Lehmann's bounds on two ¹Ag levels of Li₂H₂⁶⁺ (60° rhombus, R = 2 bohr)

Two electrons move in the continuum around fixed nuclei: H(1), Li(1), H(2) and Li(2) go round a rhombus of side R, whose angle at H(1) is 60°, where R = 2. In atomic units Ĥ = h₁ + h₂ + 1/r₁₂, with h = −∇²/2 − 1/r_H(1) − 3/r_Li(1) − 1/r_H(2) − 3/r_Li(2). Energies omit the nuclear repulsion, 4·3/2 + 9/2 + 1/3.464 ≈ 10.789. The point group is D2h, with H(1) at (1.73, 0, 0), Li(1) at (0, 1.00, 0), H(2) at (−1.73, 0, 0) and Li(2) at (0, −1.00, 0). In the sector ¹Ag (totally symmetric), the levels are E₀ ≤ E₁ ≤ …, with each multiplet counted once. Enclose the lowest few together.

Energy bounds are rounded outwards (lower ones and ρ down, upper ones up), and certified gaps are rounded up. The height above E₀ and its percentage come from the printed bounds.

The states of h below −2.36 are counted by the eigenvalues above 1 of its Birman–Schwinger kernel. Expanding that in 1540 Sturmians, with a bound on the rest, shows that eigenvalue number 13 is at most 0.974, so there are only 12: 4×ag + 2×b₂u + 2×b₃u + b₁u + b₁g + b₃g + b₂g. Gaussian orbitals |i⟩ approximate those, and 2×b₂u + 3×ag + b₁u + b₃u + b₁g + b₃g more, marked °, allow for correlation. Bounds on their residuals prove h ≥ Σ eᵢ|i⟩⟨i| − 2.36(1 − P), where P projects on all 21. These are the main ones used below, with their radius about the centre of charge, their mean inverse distance from each kind of centre (which shows where they sit) and their e:

orbital | √⟨r²⟩ | ⟨1/r_H(1)⟩ | ⟨1/r_Li(1)⟩ | e
1ag | 1.09 | 0.51 | 1.69 | −7.132
1b₂u | 1.14 | 0.50 | 1.80 | −6.918
2ag | 1.33 | 0.66 | 0.92 | −4.012
3ag | 1.9 | 0.62 | 0.63 | −3.247
2b₂u | 2.3 | 0.41 | 0.65 | −2.841
4ag | 2.1 | 0.56 | 0.57 | −2.718
5ag° | 1.7 | 0.48 | 1.29 | −2.029

Without repulsion a configuration has its bare energy, the sum of its e. A state with an electron outside P is only known to lie above −7.132 − 2.36 = −9.492, a ceiling on every bound from these orbitals. Bazley's projection restores part of the repulsion: by Cauchy–Schwarz, 1/r₁₂ is at least the operator that is (Q r₁₂ Q)⁻¹ on a set Q of configurations and 0 elsewhere, so that replacement lowers every level.

Alone in Q, a configuration is lifted by 1/⟨r₁₂⟩, which is less than its true ⟨1/r₁₂⟩, while the others stay at their bare energies. The lowest few are:

sector | configuration | bare | ⟨r₁₂⟩ | bare + 1/⟨r₁₂⟩ | ⟨1/r₁₂⟩
¹Ag | (1ag)² | −7.132 − 7.132 = −14.264 | 1.353 | −13.52 | 1.17
¹Ag | (1b₂u)² | −6.918 − 6.918 = −13.836 | 1.392 | −13.12 | 1.23
¹Ag | 1ag 2ag | −7.132 − 4.012 = −11.144 | 1.561 | −10.50 | 0.909
¹Ag | 1ag 3ag | −7.132 − 3.247 = −10.379 | 2.020 | −9.88 | 0.674
¹Ag | 1ag 4ag | −7.132 − 2.718 = −9.850 | 2.209 | −9.40 | 0.556
¹Ag | 1b₂u 2b₂u | −6.918 − 2.841 = −9.759 | 2.305 | −9.33 | 0.625
¹Ag | 1ag 5ag° | −7.132 − 2.029 = −9.161 | 1.818 | −8.61 | 0.927

That projection supplies a ρ ≤ Eₙ. Take the lowest n Ritz functions ψ of K correlated Gaussians, with upper bounds λ and residuals r = (Ĥ − λ)ψ. If their matrix of (Ĥ − x)(Ĥ − ρ) has k negative eigenvalues, then at least k levels lie between x and ρ, so Eₙ₋ₖ > x. That is Lehmann's bound. Even with half its kinetic energy, h is certified to stay above −13.9. So with T the electrons' kinetic energy and any s > 0, Ĥ + c ≥ (T + s)/2 for c = 27.8 + s/2. Dividing the product by Ĥ + c gives a weighted bound, in which (ρ + c)μ takes the place of ‖r‖² when x is near λ, for a certified μ ≥ 2⟨r|(T + s)⁻¹|r⟩. For comparison, "one by one" estimates the gap from applying that to single functions from the top down, each taking as its ρ the better of the result for the level above and Bazley's bound on it.

¹Ag has 7·8/2 (ag⊗ag) + 4·5/2 (b₂u⊗b₂u) + 3·4/2 (b₃u⊗b₃u) + 2·3/2 (b₁u⊗b₁u) + 2·3/2 (b₁g⊗b₁g) + 2·3/2 (b₃g⊗b₃g) + 1·2/2 (b₂g⊗b₂g) = 54 configurations. With Q made from the lowest orbitals:

orbitals | size of Q | E₀ ≥ | E₁ ≥ | E₂ ≥
1 | 1 | −13.836 | −13.525 | −11.144
2 | 2 | −13.597 | −12.644 | −11.144
3 | 3 | −13.597 | −12.643 | −11.144
4 | 5 | −13.595 | −12.605 | −10.450
6 | 9 | −13.585 | −12.601 | −10.444
9 | 13 | −13.585 | −12.581 | −10.443
12 | 20 | −13.583 | −12.571 | −10.440
16 | 33 | −13.580 | −12.532 | −10.382
21 | 54 | −13.572 | −12.458 | −10.372

Take n = 2, ρ = −10.372, s = 5 and c = 30.3. In brackets is each Ritz value's gap to its weighted lower bound, with both rounded outwards:

K | λ₀ | λ₁ | seconds
8 | −13.520 (0.598) | −12.243 (1.209) | 0.8
16 | −13.557 (0.076) | −12.291 (0.195) | 2.0
32 | −13.561 (0.013) | −12.299 (0.032) | 4.6
64 | −13.5621 (0.0020) | −12.3005 (0.0029) | 14
128 | −13.562225 (0.000100) | −12.30065 (0.00027) | 47
256 | −13.562230 (0.000012) | −12.300666 (0.000030) | 180

At K = 256, the certified gaps compare with the estimates from the matrix's diagonal alone:

level | ‖r‖²/(ρ − λ) | unweighted gap | μ(ρ + c)/(ρ − λ) | weighted gap | one by one
E₀ | 0.368/3.190230 ≈ 0.12 | 0.12 | 1.75×10⁻⁶·19.928/3.190230 ≈ 1.1×10⁻⁵ | 0.000012 | 2.5×10⁻⁵
E₁ | 0.362/1.928666 ≈ 0.19 | 0.19 | 2.87×10⁻⁶·19.928/1.928666 ≈ 3.0×10⁻⁵ | 0.000030 | 3.0×10⁻⁵

level | leading configurations (uncertified) | best enclosure | height above E₀
E₀ | (1ag)² 67%, (1b₂u)² 32% | [−13.562242, −13.562230] | —
E₁ | (1b₂u)² 65%, (1ag)² 31% | [−12.300696, −12.300666] | [1.261534, 1.261576] (±0.0017%)